Certifying the spin gap of a C₁₀H₁₀ non-Kekulé diradical with one pentagon in the Hubbard model

The molecule is C₁₀H₁₀, with the SMILES [CH2]C(=C)C1=CC(=C)C([CH2])=C1. Its 10 carbons, numbered in that order, have one π orbital each, and the 10 bonds are 1–2–3, 4–5–6–7, 8–9, 2–4, 4–10, 6–8 and 8–10. The Hamiltonian is H = −t Σ hᵢⱼ + U Σ nᵢ↑nᵢ↓, where hᵢⱼ = Σσ (c†ᵢσ cⱼσ + h.c.) hops along a bond. Here t = 1 and U = 1, so energies are in units of t.

For 10 π electrons in this finite lattice model, E(S) is the lowest energy with total spin S. Which spin lies lowest, and by how much?

Bounds are rounded outwards (lower ones down, upper ones up). Gaps and ratios come from the rounded numbers.

The Hückel levels are −2.328, −1.694, −1, −0.790, 0 (twice), 0.502, 1.232, 2 and 2.078, so 10 free electrons leave an open shell, with two in the two orbitals at 0. That level is spanned by |1⟩ − |3⟩ and |5⟩ − |7⟩ + |9⟩ − |10⟩, which share no atom. The odd ring on atoms 4, 5, 6, 8 and 10 puts the graph outside Lieb's theorem. The table has the first four of the six possible spins.

S | multiplets | free electrons | E(S) ≤ (Lanczos vector)
0 | 19,404 | −11.62 | −9.5047
1 | 29,700 | −11.62 | −9.4924
2 | 12,375 | −10.33 | −8.4809
3 | 1,925 | −8.10 | −6.6917

The trial states suggest Δ = E(1) − E(0) ≈ 0.0123, but a positive lower bound on Δ needs a lower bound on E(1) above −9.5047. We minimize ⟨H⟩ over moments for which ⟨A†B⟩ is a positive semidefinite matrix, and verify the dual solution in interval arithmetic. The sector enters as ⟨A†Z⟩ = 0 for Z = Σnᵢ − 10 and the total Sᶻ − S and S⁺, which annihilate a multiplet's top state. Moments are averaged over the four permutations of the atoms that preserve H. Rung 0 draws A and B from 1, cᵢσ, nᵢ, nᵢ↑nᵢ↓, cᵢ↑cᵢ↓ and the spins Sᵢ, and each later rung adds a family, all together with adjoints, spin-rotated images and i ↔ j.

rung | added | moments | seconds | E(0) ≥ | E(1) ≥ | Δ ≥ | Δ ≤
0 | – | 162 and 292 | 0.3 | −11.5943 | −11.5942 | −2.0895 | 2.1019
1 | nᵢ↓cᵢ↑ on the 10 atoms | 224 and 416 | 0.4 | −9.8296 | −9.6356 | −0.1309 | 0.3372
2 | Sᶻᵢcⱼ↑ + S⁻ᵢcⱼ↓ on the 10 bonds | 432 and 852 | 1.6 | −9.6418 | −9.5572 | −0.0525 | 0.1494
3 | Sᶻᵢcₖ↑ + S⁻ᵢcₖ↓ on the 14 pairs i, k two bonds apart | 899 and 1909 | 8.9 | −9.5600 | −9.5239 | −0.0192 | 0.0676
4 | c†ᵢσ cⱼσ′ and cᵢσ cⱼσ′ on the 10 bonds | 1090 and 2404 | 16 | −9.5582 | −9.5228 | −0.0181 | 0.0658
5 | c†ⱼ↓cᵢ↑cᵢ↓ on the 10 bonds | 1491 and 3253 | 31 | −9.5538 | −9.5183 | −0.0136 | 0.0614
6 | nᵢcⱼ↑ on the 10 bonds | 2013 and 4310 | 65 | −9.5451 | −9.5117 | −0.0070 | 0.0527

No rung proves Δ > 0: the last leaves 0.0193 between the bounds on E(1), which is 1.6 times the expected gap. The differences of each rung's two lower bounds, 0.1940, 0.0846, 0.0361, 0.0354, 0.0355 and 0.0334 from rung 1 on, are only estimates. At rung 3, a rotation-invariant mixture with only ⟨S²⟩ ≥ 2 has 899 moments and gives E(1) ≥ −9.5639, a loss of 0.0400. Keeping Sᶻ = 1 but dropping the condition on S⁺ gives −9.5241, a loss of 0.0002.

Some uncertified moments at rung 6, beside the symmetry-averaged trial states', are:

moment | S = 0, optimum | S = 0, trial | S = 1, optimum | S = 1, trial
⟨Sᶻ₁⟩ | 0.000 | 0.000 | 0.268 | 0.268
⟨Sᶻ₂⟩ | 0.000 | 0.000 | −0.032 | −0.033
⟨Sᶻ₄⟩ | 0.000 | 0.000 | −0.017 | −0.021
⟨Sᶻ₅⟩ | 0.000 | 0.000 | 0.141 | 0.145
⟨Sᶻ₆⟩ | 0.000 | 0.000 | −0.016 | −0.019
⟨Sᶻ₇⟩ | 0.000 | 0.000 | 0.132 | 0.133
⟨h₁₂⟩ | 1.282 | 1.284 | 1.286 | 1.291
⟨h₂₄⟩ | 0.733 | 0.726 | 0.717 | 0.705
⟨h₄₅⟩ | 1.201 | 1.205 | 1.205 | 1.212
⟨h₅₆⟩ | 1.029 | 1.020 | 1.023 | 1.019
⟨h₆₇⟩ | 1.479 | 1.494 | 1.482 | 1.494
⟨h₆₈⟩ | 0.705 | 0.692 | 0.704 | 0.692
electrons per orbital at −1.000 | 1.973 | 1.976 | 1.970 | 1.976
electrons per orbital at −0.790 | 1.959 | 1.958 | 1.958 | 1.967
electrons per orbital at 0.000 | 0.998 | 1.000 | 0.998 | 1.000
electrons per orbital at 0.502 | 0.049 | 0.045 | 0.054 | 0.039

For other values of U the first rungs give these lower bounds on Δ.

U | E(0) ≤ | E(1) ≤ | difference | rung 1 | rung 2 | rung 3 | rung 4
2 | −7.781 | −7.749 | 0.032 | −0.407 | −0.148 | −0.064 | −0.061
4 | −5.375 | −5.324 | 0.051 | −0.798 | −0.291 | −0.132 | −0.129
8 | −3.088 | −3.048 | 0.040 | −0.860 | −0.292 | −0.115 | −0.114
16 | −1.609 | −1.587 | 0.022 | −0.581 | −0.171 | −0.052 | −0.051